The saturation field of the Hubbard model with exchange on the dimerized chain

Spin-½ electrons move on an infinite one-dimensional lattice with sites A and B in each cell. Each cell's bonds, with the far end's cell offset in brackets, are of two types:
  α (strong): A–B, with t = 1, J = 0.5
  β (weak): B–A(1), with t = 0.7, J = 0.24
Each site has two bonds.

  H = Σ_bonds [−t T_ij + J S_i·S_j] + Σ_sites U d_i,

with T_ij = Σ_σ (c†_iσ c_jσ + h.c.), n_i = n_i↑ + n_i↓, d_i = n_i↑ n_i↓ and S_i the spin at i. Here U = 6. There is n = 1 electron per site. A field adds −ω times the total Sᶻ. What is the least ω = ω_c at which the state with all spins up is a ground state?

Bounds are rounded outwards (lower ones down, upper ones up), and Lanczos's values of Δ up. Percentages come from the printed bounds.

A lower bound on ω_c. The polarized state cannot hop, and is an eigenstate of H with energy 0.0925 per site. If one flipped spin changes H by Δ, a dilute gas of them wins for ω < −Δ. Apply S⁻_A − S⁻_B, summed over the cells R with phase exp(ikR) at k = 0. Lanczos's recursion from this state has the diagonal elements −0.74, 85431/14900, ≈5.6078, ≈5.6607, ≈5.5910 and squared couplings 5.96, ≈2.6318, ≈3.3258, ≈2.3598. Numbers marked ≈ are rounded from exact fractions, which the later steps use. Two vectors give Δ ≤ −1.5574, and further ones −1.5958, −1.5985 and −1.5986.
A larger basis has every configuration, up to translation, that H reaches in a few steps from a flip within one site. With 50 of them, the lowest Δ is about −1.599 at k = 0, −1.577 at π/6, −1.512 at π/3, −1.410 at π/2, −1.284 at 2π/3, −1.159 at 5π/6 and −1.097 at π. At k = 0 the proved bounds are:
steps | configurations | ω_c is at least
1 | 6 | 1.5574
2 | 10 | 1.5960
3 | 14 | 1.5985
4 | 18 | 1.5986
Going on to 50 configurations adds nothing at this precision.
The flip can also fall apart. A hole at k = 0 changes H by at most −1.8850, and a distant down electron at k = 0 by at most 4.1150, which together prove nothing.

An upper bound. Spread the terms of one cell of H − ωSᶻ − μ Σ n_i over equivalent places in a cluster operator h, or in several (I, II, …). The whole is then a positive sum of symmetric copies of these, so if all spins up is lowest in each, it is an exact ground state. The table has the least ω for which this was proved, with each type of term's total shared equally and with the shares optimized. In equal sharing, each of several clusters counts once for every symmetric copy that it has per cell. All sites are equivalent. Sites are named by position, so B1 is site B of cell 1.
row | sites | bonds | equal weights | optimized | excess over 1.5986 | seconds
(a) | A0 B0; B0 A1 | 1α; 1β | 2.859 | 2.186 | 37% | 0.1
(b) | A0 B0 A1 | 1α 1β | 2.265 | 1.743 | 9.0% | 0.1
(c) | A0 B0 A1 B1 | 2α 1β | 2.222 | 1.639 | 2.5% | 0.1
(d) | A0 B0 A1 B1 A2 | 2α 2β | 2.027 | 1.609 | 0.65% | 0.8
(e) | A0 B0 A1 B1 A2 B2 | 3α 2β | 1.913 | 1.603 | 0.28% | 1
(f) | A0 B0 A1 B1 A2 B2 A3 | 3α 3β | 1.913 | 1.600 | 0.088% | 7

Row (a), with sites numbered from 1 as listed, has bonds α 12 in I and β 12 in II. At ω = 2.19 and μ = 0.909, take
  h on I = −T_12 + 0.5 S_1·S_2 + 6.962(d_1 + d_2)/2 − 0.973(n_1 + n_2)/2 − 2.705(Sᶻ_1 + Sᶻ_2)/2.
  h on II = −0.7 T_12 + 0.24 S_1·S_2 + 5.038(d_1 + d_2)/2 − 0.845(n_1 + n_2)/2 − 1.675(Sᶻ_1 + Sᶻ_2)/2.
All spins up has −2.2005 and −1.6225. With Sᶻ lower by ½, 1, 3/2, … the lowest levels exceed that by about 0.04, 0.003, 1.39, 2.71 on I; 0.08, 0.002, 0.92, 1.68 on II. So ω_c ≤ 2.19. The table's 2.186 has a separate certificate, not shown, with less rounded coefficients.

Row (b) has bonds α 12, β 23. At ω = 1.75 and μ = 3, take
  h = −T_12 − 0.7 T_23 + 0.5 S_1·S_2 + 0.24 S_2·S_3 + 2.393 d_1 + 9.94 d_2 − 0.333 d_3 − 1.196 n_1 − 4.97 n_2 + 0.166 n_3 − 1.1 Sᶻ_1 − 1.748 Sᶻ_2 − 0.652 Sᶻ_3.
All spins up has −7.565. The levels exceed that by about 0.002, 0.005, 0.26, 0.64, 2.82, 3.50. So ω_c ≤ 1.75. The table's 1.743 has a separate certificate.

Row (c) has bonds α 12 34, β 23. At ω = 1.64 and μ = 2.74, take
  h = −(T_12 + T_34)/2 − 0.7 T_23 + 0.5(S_1·S_2 + S_3·S_4)/2 + 0.24 S_2·S_3 + 0.22(d_1 + d_4)/2 + 11.78(d_2 + d_3)/2 + 0.15(n_1 + n_4)/2 − 5.63(n_2 + n_3)/2 − 1.088(Sᶻ_1 + Sᶻ_4)/2 − 2.192(Sᶻ_2 + Sᶻ_3)/2.
All spins up has −6.935. The levels exceed that by about 0.03, 0.0009, 0.07, 0.22, 0.86, 1.32, 2.74, 3.28. So ω_c ≤ 1.64. The table's 1.639 has a separate certificate.

Row (e) has bonds α 12 34 56, β 23 45. At ω = 1.61 and μ = 3, take
  h = −0.352(T_12 + T_56)/2 − 0.648 T_34 − 0.7(T_23 + T_45)/2 + 0.875(S_1·S_2 + S_5·S_6)/2 − 0.375 S_3·S_4 + 0.24(S_2·S_3 + S_4·S_5)/2 − 0.495(d_1 + d_6)/2 + 3.589(d_2 + d_5)/2 + 8.906(d_3 + d_4)/2 + 0.247(n_1 + n_6)/2 − 1.795(n_2 + n_5)/2 − 4.452(n_3 + n_4)/2 − 1.083(Sᶻ_1 + Sᶻ_6)/2 − 1.616(Sᶻ_2 + Sᶻ_5)/2 − 0.521(Sᶻ_3 + Sᶻ_4)/2.
All spins up has −7.425. The levels exceed that by about 0.009, 0.003, 0.009, 0.006, 0.11, 0.23, 0.37, 0.52, 1.33, 1.87, 2.68, 3.22. So ω_c ≤ 1.61. The table's 1.603 has a separate certificate.

Row (f) is best, and equal weights reach only 1.913. Result: 1.5986 ≤ ω_c ≤ 1.6. So no larger complex can lie more than 0.0014 per flip below the best of the trial states. The upper bound comes from row (f), by a separate certificate that is not shown.